Two electrons in a hard sphere of radius 0.25

In atomic units two electrons have H = −½∇₁² − ½∇₂² + 1/r₁₂, in the continuum ball r < 0.25, with ψ = 0 at its wall. Enclose E, the second ³S level.

Bounds are rounded outwards (lower ones, floors and orbital energies down, and upper ones and Ritz values up). Gaps and differences come from the printed numbers.

Inside the ball 1/r₁₂ ≥ 2, which leaves independent electrons. Their orbitals, bounded by local energies and named as in hydrogen, put floors under the first levels. The last column is an estimate from above, from the largest basis below.
level | orbitals | their energies | floor | Ritz value
1 | 1s 2s | 78.9, 315.8 | 396.7 | 400.8
2 | 2p 3p | 161.5, 477.4 | 640.9 | 645.3
3 | 1s 3s | 78.9, 710.6 | 791.5 | 796.3
4 | 3d 4d | 265.7, 661.7 | 929.4 | 933.7
Given a floor ρ under level 3, Temple's inequality is E ≥ ⟨H⟩ − variance/(ρ − ⟨H⟩) for ⟨H⟩ < ρ. Lehmann's method optimizes it, and can use any later floor that exceeds the previous level's Ritz value, as at levels 3 and 4.

Let x₁, x₂ and x₁₂ be the distances in units of the radius. Trial functions are (1 − x₁)(1 − x₂) times a polynomial Q in them.

All Q up to a given degree, with gaps relative to ⟨1/r₁₂⟩ ≈ 6.28:
degree | functions | level whose floor is used | Lehmann lower | Ritz upper | relative gap | seconds, given the integrals
2 | 3 | 3 | 348 | 719 | 59 | 0.008
3 | 7 | 4 | 399 | 675 | 44 | 0.009
4 | 13 | 4 | 630 | 649.3 | 3.1 | 0.009
5 | 22 | 4 | 640.6 | 645.80 | 0.83 | 0.01
7 | 50 | 4 | 645.182 | 645.2576 | 0.012 | 0.01
9 | 95 | 4 | 645.25322 | 645.253656 | 6.9e-5 | 0.02
11 | 161 | 4 | 645.2536407 | 645.2536420 | 2.1e-7 | 0.03
The first of these printed bounds to beat the floor 640.9 is at degree 7.

At degree 5, keeping only some powers of x₁₂, with the best Ritz value standing for E:
powers | functions | Lehmann | Ritz | E − Lehmann | Ritz − E
0 only | 9 | no bound | 799.2 | – | 150
0, 2, 4 | 14 | 636.6 | 646.6 | 8.7 | 1.3
0, 1 | 15 | 628 | 653.8 | 17 | 8.5

The best function's kinetic energy is 639.0 (uncertified). As the radius varies:
radius | lower | upper
0.15 | 1785.388 | 1785.389
0.2 | 1006.245 | 1006.246
0.25 | 645.253 | 645.254
0.3 | 448.964 | 448.965